Building a superpotential for a hollow Gaussian well, one function at a time

In the continuum in three dimensions, H = −∇² + V(r) (ħ = 1, mass ½), with V(r) = −200r²e^(−r²). Bound the lowest level E with ℓ = 0 and with ℓ = 1 by factorizing H. Errors are relative to the binding energy.

Bounds are rounded outwards (lower ones down, upper ones up). Errors come from the printed numbers, unless stated otherwise.

For ℓ = 0 and any φ(r), let A = d/dr − 1/r + φ. On reduced radial functions H = A†A + L, where L = V + φ′ + 2φ/r − φ², so E ≥ inf L (Barta), as A†A ≥ 0. If the solution of Au = 0 has a finite norm and energy, it gives the upper bound ⟨L⟩. Maximizing inf L is a convex problem. Of 27 candidate terms, each step adds the one that does best and can be rounded and proved in interval arithmetic, with near ties going to the shorter formula. A few of the others, picked by rank, are compared with it, using unrounded and uncertified optima. The tables give each step's bounds, L at a few radii, and the time to round and prove the lower bound. Errors are measured from the middle of the node count's interval.

1. Alone, r/√(25 + r²) leaves an error of 15%. Using r/(25 + r²) instead would make it about the same, and using r e^(−0.04r²) instead would make it about the same. With φ = 7r/√(25 + r²), L = 21/√(25 + r²) − 49r²/(25 + r²) − 7r²/(25 + r²)^(3/2) − 200r²e^(−r²) ≥ −71.5, tightest at r ≈ 1.0. Here u = r exp(−7√(25 + r²)).
2. Adding r e^(−4r²) removes 28% of the error. That gain would be 50% as large with r e^(−2r), under 1% with 1/√r and under 1% with a constant. With φ = 8r/√(25 + r²) − 23r e^(−4r²), L = 24/√(25 + r²) − 64r²/(25 + r²) − 8r²/(25 + r²)^(3/2) − 200r²e^(−r²) − 69e^(−4r²) + 184r²e^(−4r²) + 368r²e^(−4r²)/√(25 + r²) − 529r²e^(−8r²) ≥ −68.9, tightest at r ≈ 0.22 and 1.1. Here u = r exp(−8√(25 + r²) − 2.875e^(−4r²)).
3. Adding e^(−5r) removes 8.8% of the error. That gain would be 94% as large with r e^(−2r), under 1% with 1/√r and under 1% with a constant. With φ = 8r/√(25 + r²) − 38r e^(−4r²) + 30e^(−5r), φ′ = 200/(25 + r²)^(3/2) + 38(8r² − 1)e^(−4r²) − 150e^(−5r) and L ≥ −68.3, tightest at r ≈ 0.41 and 1.1.

A validated node count gives −62.10 < E < −62.09.
step | lower | error | upper | error | L(0.5) | L(0.8) | L(1) | L(1.2) | L(2) | time
1 | −71.5 | 15% | −53.3 | 14% | −35.3 | −64.6 | −71.4 | −66.9 | −17.7 | 20 ms
2 | −68.9 | 11% | −59.0 | 5.0% | −54.4 | −59.0 | −68.1 | −66.2 | −19.2 | 50 ms
3 | −68.3 | 10% | −58.3 | 6.1% | −64.5 | −58.2 | −67.2 | −66.1 | −19.2 | 60 ms

Refitting without one term multiplies the final unrounded error by 1.5 (r/√(25 + r²)), 1.5 (r e^(−4r²)) and 1.1 (e^(−5r)).

For ℓ = 1, L = V + φ′ + 4φ/r − φ².

1. Alone, r/(25 + r²) leaves an error of 13%. Using r e^(−0.04r²) instead would make it about the same, and using r e^(−0.2r) instead would make it about the same. With φ = 59r/(25 + r²), L = 295/(25 + r²) − 3599r²/(25 + r²)² − 200r²e^(−r²) ≥ −67.8, tightest at r ≈ 1.0. Here u = r² (25 + r²)^(−59/2).
2. Adding r e^(−2r) removes 33% of the error. That gain would be 84% as large with r/(0.25 + r²). With φ = 84r/(25 + r²) − 13r e^(−2r), L = 420/(25 + r²) − 7224r²/(25 + r²)² − 65e^(−2r) + 26r e^(−2r) + 2184r²e^(−2r)/(25 + r²) − 169r²e^(−4r) − 200r²e^(−r²) ≥ −65.2, tightest at r ≈ 1.0. Here u = r² (25 + r²)⁻⁴² exp(−3.25e^(−2r) − 6.5r e^(−2r)).
3. Adding e^(−0.2r) removes 95% of the error. That gain would be 99% as large with 1/(5 + r). With φ = −27r/(25 + r²) − 102r e^(−2r) + 20.195e^(−0.2r), L = 80.78e^(−0.2r)/r − 4.039e^(−0.2r) − 407.838025e^(−0.4r) − 135/(25 + r²) + 1090.53r e^(−0.2r)/(25 + r²) − 675r²/(25 + r²)² − 510e^(−2r) + 204r e^(−2r) + 4119.78r e^(−2.2r) − 5508r²e^(−2r)/(25 + r²) − 10404r²e^(−4r) − 200r²e^(−r²) ≥ −60.17, tightest at r ≈ 0.85 and 1.2.

A validated node count gives −59.909 < E < −59.908.
step | lower | error | upper | error | L(0.5) | L(0.82) | L(1) | L(1.3) | L(2) | time
1 | −67.8 | 13% | −55.3 | 7.7% | −28.7 | −60.8 | −67.6 | −59.9 | −21.6 | 10 ms
2 | −65.2 | 8.8% | −58.2 | 2.9% | −42.0 | −61.3 | −65.1 | −57.4 | −29.5 | 30 ms
3 | −60.17 | 0.44% | u ∉ L² | – | −52.88 | −60.15 | −60.13 | −60.11 | −59.57 | 60 ms

At step 3 the dual optimum (uncertified), the lowest-energy distribution that these terms can't rule out, puts probabilities 0.513, 0.473 and 0.014 at r ≈ 0.843, 1.22 and 2.28. Its ⟨r⟩ ≈ 1.04 and ⟨V⟩ ≈ −67.7 compare with the true 1.04 and −67.6.

These factorizations alone put the excitation energy below 11.